The hyperfine ground state of a vacancy with 18 nuclei

A spin 1, S₁, has H = Σ A S₁·I (model values, MHz) with 3 × ¹¹B (I = 3/2, A = 40), 3 × ¹¹B (I = 3/2, A = 24), 3 × ¹⁴N (I = 1, A = 4), 3 × ¹⁴N (I = 1, A = 2) and 6 × ¹⁴N (I = 1, A = −60). Bound the lowest energy E₀.

Bounds are rounded outwards (lower ones down, upper ones up), term by term in the sums for δ. Errors come from the printed bounds.

E₀ is at least the sum of the minima of H's parts, and for spins a ≤ b a dot product lies between −a(b+1) and ab. Nucleus by nucleus, E₀ ≥ −3×40×1×(3/2 + 1) − 3×24×1×(3/2 + 1) − 3×4×1×(1 + 1) − 3×2×1×(1 + 1) − 6×60×1×1 = −876.

Call the groups' total spins S₂ to S₆. A star of bonds has no sign problem, so by Perron–Frobenius the ground state has each at its largest size, K = 3×3/2 = 9/2 for S₂, 3×3/2 = 9/2 for S₃, 3×1 = 3 for S₄, 3×1 = 3 for S₅ and 6×1 = 6 for S₆. Lieb–Mattis gives its total spin, S = |9/2 + 9/2 + 3 + 3 − 6 − 1| = 8. The collinear state gives E₀ ≤ −1×(40×9/2 + 24×9/2 + 4×3 + 2×3 + 60×6) = −666, and group by group E₀ ≥ −40×1×(9/2 + 1) − 24×1×(9/2 + 1) − 4×1×(3 + 1) − 2×1×(3 + 1) − 60×1×6 = −736.

Slice the couplings into nested layers, each with one coupling to a sum of spins S(…):
  16 S₁·S₂ ≥ −16×1×(9/2 + 1) = −88
  20 S₁·S(2,3) ≥ −20×1×(9 + 1) = −200
  2 S₁·S(2,3,4) ≥ −2×1×(12 + 1) = −26
  2 S₁·S(2,3,4,5) ≥ −2×1×(15 + 1) = −32
  −60 S₁·S₆ ≥ −60×1×6 = −360
So E₀ ≥ −706.

The negative couplings give at least −360, and the positive ones can be treated better. Split S₁ into 2 spins 1/2, and minimize each alone. For spin 1/2 and A > 0 the ground state has every group up and the central spin down, mixed with single flip-flops. Its energy is −ΣAK/2 − δ, where the secular equation reads δ = Σ A²K/(2ΣAK + 2δ − A). Here 2ΣAK = 612 and A²K = 40²×9/2 = 7200, 24²×9/2 = 2592, 4²×3 = 48, 2²×3 = 12. The right side falls with δ, so upper and lower bounds alternate, starting from half the largest A:
  δ ≤ 20 gives δ ≥ 7200/612 + 2592/628 + 48/648 + 12/650 ≥ 11.76 + 4.12 + 0.07 + 0.01 = 15.96
  δ ≥ 15.96 gives δ ≤ 7200/603.92 + 2592/619.92 + 48/639.92 + 12/641.92 ≤ 11.93 + 4.19 + 0.08 + 0.02 = 16.22
  δ ≤ 16.22 gives δ ≥ 7200/604.44 + 2592/620.44 + 48/640.44 + 12/642.44 ≥ 11.911 + 4.177 + 0.074 + 0.018 = 16.18
  δ ≥ 16.18 gives δ ≤ 7200/604.36 + 2592/620.36 + 48/640.36 + 12/642.36 ≤ 11.914 + 4.179 + 0.075 + 0.019 = 16.187
So E₀ ≥ −360 − 2×(612/4 + 16.187) = −698.374.

From above, couple spins of sizes a and b to c (a ⊗ b → c), step by step. In a coupled state Sᵢ acts as gᵢS(X) (projection theorem), with g = 1 at first. Joining X to Y adds the energy G times the product S(X)·S(Y), where G = Σ A gᵢgⱼ over the bonds between them:
  Align S(1,6) to 7: g = 1/7 for spin 1 and 6/7 for spin 6, inner bonds −60×6 = −360.
  Align S(2,3) to 9: g = 1/2.
  Align S(4,5) to 6: g = 1/2.
  S(1,6) with S(2,3), 7 ⊗ 9 → 2: product (6 − 56 − 90)/2 = −70, G = 40×(1/7)×(1/2) + 24×(1/7)×(1/2) = 32/7, energy −320; g scales by (56 − 70)/6 = −7/3 and 10/3.
  S(1,2,3,6) with S(4,5), 2 ⊗ 6 → 8: product (72 − 6 − 42)/2 = 12, G = 4×(−1/3)×(1/2) + 2×(−1/3)×(1/2) = −1, energy −12.
So E₀ ≤ −360 − 320 − 12 = −692, with S = 8.

Diagonalizing 5683 states certifies −695.79 ≤ E₀ ≤ −695.78 MHz. Measured from the upper end, and relative to the 29.78 that it gains below the collinear state, the errors are 605% for nuclei, 135% for groups, 34% for layers, 8.7% for δ and 13% for the coupled state. At total Sᶻ = 8, ⟨Sᶻ⟩ ≈ −0.813 for S₁, 3.843 for S₂, 3.994 for S₃, 2.954 for S₄, 2.986 for S₅ and −4.964 for S₆.